Effective mass along ∇x from the ground state's density, in a rectangular lattice with plane group p2gg

In the infinite continuum, H = −∇² + (∇²√ρ)/√ρ has ground state √ρ, where

ρ = 1 + 0.6 C₁ + 0.6 C₂
C₁ = cos x cos y
C₂ = sin 2x sin y

The coordinates are the phases of the reciprocal basis vectors, in which ∇² = ∂x² + 2∂y². For small k along ∇x the lowest band is φ|k|². Bound φ = m/m*, which is also a mean-field condensate's superfluid fraction at this density.

Bounds are rounded outwards (lower ones down, upper ones up). Percentages come from the printed numbers.

For periodic u, the state √ρ exp(iκ(x + u)) has energy κ²J, where J = ⟨ρ|∇(x + u)|²⟩ is a mean over the cell. The best u is exact to order κ², so φ = min J. Subdividing the cell proves 0.24 ≤ ρ ≤ 1.76, so φ ≥ 0.24. By Cauchy–Schwarz, any conserved current also gives a lower bound. A uniform one gives φ ≥ 1/⟨1/ρ⟩ ≥ 0.77, and straight streamlines (Leggett) the mean of each line's harmonic mean, φ ≥ 0.77. At fixed x, ρ averages to 1, so no u(x) improves on φ ≤ 1.

Any u has a residual r = ∇·ρ∇(x + u), and correcting it would lower J by exactly ⟨r (−∇·ρ∇)⁻¹ r⟩. Replacing ρ there by its extremes puts the minimum between J − R/0.24 and J − R/1.76, where R = ⟨r (−∇²)⁻¹ r⟩. These eight waves are needed, with −∇²f = tf:

wave | t | mean square
f₁ = sin x cos y | 3 | 1/4
f₂ = cos 2x sin y | 6 | 1/4
f₃ = sin 2x | 4 | 1/2
f₄ = cos x sin 2y | 9 | 1/4
f₅ = sin 2x cos 2y | 12 | 1/4
f₆ = sin 4x | 16 | 1/2
f₇ = cos 3x sin 2y | 17 | 1/4
f₈ = sin 4x cos 2y | 24 | 1/4

∇x·∇C₁ = −f₁ and ∇x·∇C₂ = 2 f₂. So u = 0 has r = −0.6 f₁ + 1.2 f₂ and R = 0.6²×(1/4)/3 + 1.2²×(1/4)/6 ≈ 0.09000, giving 0.62 ≤ φ ≤ 0.95, which gains nothing from below. Next vary u in f₁ and f₂.

−∇·(C₁∇f₁) = (1/2) f₃ + (3/2) f₅
−∇·(C₂∇f₁) = (3/4) f₄ − (7/4) f₇
−∇·(C₁∇f₂) = (3/2) f₄ + (5/2) f₇
−∇·(C₂∇f₂) = 2 f₆ − 3 f₈

With coefficients c₁ and c₂, J = 1 + 0.3 c₁ − 0.6 c₂ + 0.75 c₁² + 1.5 c₂². Near its minimum, u = −0.2 f₁ + 0.2 f₂ has J ≈ 0.9100 and
r = 0.06 f₃ − 0.09 f₄ + 0.18 f₅ − 0.24 f₆ − 0.51 f₇ + 0.36 f₈.
Then R ≈ 0.00833 (its largest parts being 46% from f₇, 22% from f₆ and 16% from f₈), so 0.875 ≤ φ ≤ 0.906. The best u has the symmetry of ∇x·∇ρ, and all such waves up to a cutoff give:

symmetrized waves in u | J ≤ | φ ≥ | φ ≤ | width/(1 − φ) | time
4 with t ≤ 6 | 0.910 | 0.876 | 0.906 | 30% | 0.8 ms
9 with t ≤ 17 | 0.9024 | 0.8915 | 0.9009 | 9.3% | 5 ms
21 with t ≤ 36 | 0.8999 | 0.8971 | 0.8996 | 2.5% | 0.8 ms
47 with t ≤ 83 | 0.899027 | 0.898916 | 0.899012 | 0.095% | 0.9 ms
104 with t ≤ 187 | 0.8989897 | 0.8989877 | 0.8989895 | 0.0018% | 5 ms

So 1.1123600 ≤ m*/m ≤ 1.1123623. Second order in ρ − 1 gives 1 − 0.09000, which is provably too high, by about 11% of 1 − φ. Along ∇y, φ lies in [0.894, 0.895], so that direction is heavier.

Changing the modulation gives:

ρ | second order | certified φ
1 + 0.3 C₁ + 0.3 C₂ | 0.978 | [0.976, 0.977]
1 + 0.6 C₂ | 0.940 | [0.936, 0.937]
1 + 0.6 C₁ | 0.970 | [0.968, 0.969]